Zero-point isotope shift between ⁷⁴Ge⁷⁹Br and ⁷⁴Ge⁸¹Br

The ²Π state of ⁷⁴Ge⁷⁹Br, not rotating and with electron spin ignored, is modelled in cm⁻¹ on the whole line by

H = −0.746401 d²/dx² + V, V = 30100y² − 1300y³ + 2000y⁴ − 600y⁵, y = 1 − e⁻ˣ < 1.

Here x = 1.3(r − 2.331) for a bond length r in Å, and the reduced mass 38.169 u gives the kinetic coefficient K = 0.746401. V was fitted to CCSD(T)/def2-TZVPP energies from 2.14 to 2.66 Å (rms error 0.4 cm⁻¹ about its unrounded minimum) and made to keep a single well outside that range; the rounded numbers define H.

For ⁷⁴Ge⁸¹Br (reduced mass 38.6304 u) V is the same and K = 0.737486. With E(K) the lowest eigenvalue, bound Δ = E(0.746401) − E(0.737486), and the rms spread of r in ⁷⁴Ge⁷⁹Br. All claims are about this model, not about experiment.

Bounds, including derived ones and any figure marked "at least", are rounded outwards (lower ones down, upper ones up). Percentages of Δ come from the printed bounds, and ⟨V⟩ is the printed upper bound less the kinetic energy.

Sturm's theorem gives V ≥ 29860y², a Morse curve, so at each K used below

E(K) ≥ √(29860K) − K/4.

This is 149.103 for ⁷⁴Ge⁷⁹Br and 148.211 for ⁷⁴Ge⁸¹Br. The state exp(−px − be⁻ˣ) has kinetic energy Kp/2. For ⁷⁴Ge⁷⁹Br, p = 200.47 and b = 201 give 74.815504 and ⟨V⟩ ≈ 74.915078, so E ≤ 149.730582, with energy variance 0.1780. For ⁷⁴Ge⁸¹Br, p = 201.47 and b = 202 give 74.290652 and ⟨V⟩ ≈ 74.544017, so E ≤ 148.834669, with energy variance 0.1988. From V ≥ 29800y², the next levels are at least 445.7 and 443. Temple's inequality subtracts 0.1780/295.97 and 0.1988/294.17, leaving the lower bounds 149.729980 and 148.833993.

Subtracting gives 0.2 ≤ Δ ≤ 1.6 with the Morse bound. But H is linear in K, so E(K) is concave, and the slope Δ/0.008915 lies between those of chords reaching a distance h further out on either side, to fictitious masses. Errors in E are then multiplied by 0.008915/h, while curvature costs more as h grows. With h = 0.1, the Morse formula gives E(0.846401) ≥ 158.764 and E(0.637486) ≥ 137.809, so

(158.764 − 149.730582)/0.1 ≤ Δ/0.008915 ≤ (148.834669 − 137.809)/0.1, or 0.80 ≤ Δ ≤ 0.99.

The table repeats this with three grades of bound on E, each also calculated at the fictitious masses. The last multiplies the trial state by a sextic in y (5 ms per mass), which gives [149.7303778, 149.7303779] and [148.8344472, 148.8344473] for the two real ones.

Δ from | Morse | Temple | Temple, 7 functions
subtraction | [0.2, 1.6] | [0.8953, 0.8966] | [0.8959305, 0.8959307]
h = 0.4 | [0.78, 1.09] | [0.79, 1.08] | [0.79, 1.08]
h = 0.1 | [0.80, 0.99] | [0.865, 0.932] | [0.865, 0.932]
h = 0.03 | [0.69, 1.09] | [0.884, 0.909] | [0.884, 0.908]
h = 0.007 | [0.0, 1.7] | [0.890, 0.902] | [0.8911, 0.9008]
h = 0.001 | [−5, 7] | [0.887, 0.905] | [0.8929, 0.8990]

With the Morse bound, chords at h = 0.1 narrow the width from 156% of Δ to 21%. With Temple's, subtraction (0.15% of Δ) beats the best chords (1.3%, at h = 0.007). With 7 functions, subtraction (2.2×10⁻⁵% of Δ) beats the best chords (0.68%, at h = 0.001). The table's best ends give 0.8959305 ≤ Δ ≤ 0.8959307 cm⁻¹. The harmonic rule √30100·(√0.746401 − √0.737486) = 0.897824 is too high by at least 0.0018; less the Morse term 0.008915/4 it is 0.895595, too low by at least 0.00033.

The slope dE/dK is ⟨−d²/dx²⟩. Chords to K = 0.746401 ± 0.0007, with 11 functions, put it between 100.171 and 100.219, so Heisenberg's inequality gives Var x ≥ 1/(4·100.219). In the other direction, the sum rule Σₙ(Eₙ − E₀)|x₀ₙ|² = 0.746401 gives Var x ≤ 0.746401/(E₁ − E₀). From V ≥ 29800y², E₂ ≥ 741, and Lehmann's method with 10 functions proves E₁ − E₀ ≥ 298.33. Dividing by the scale 1.3 Å⁻¹, the rms spread of r in ⁷⁴Ge⁷⁹Br lies in [3.8419, 3.8477] pm. A grid solution has 3.8450 pm, with 0.27% of the sum rule beyond n = 1 (both uncertified). The harmonic value 3.83834 pm is too low by at least 0.0035 pm.

Gaps and ratios use the printed bounds unless stated. Intermediate decimals and uncertified values are each rounded from full precision.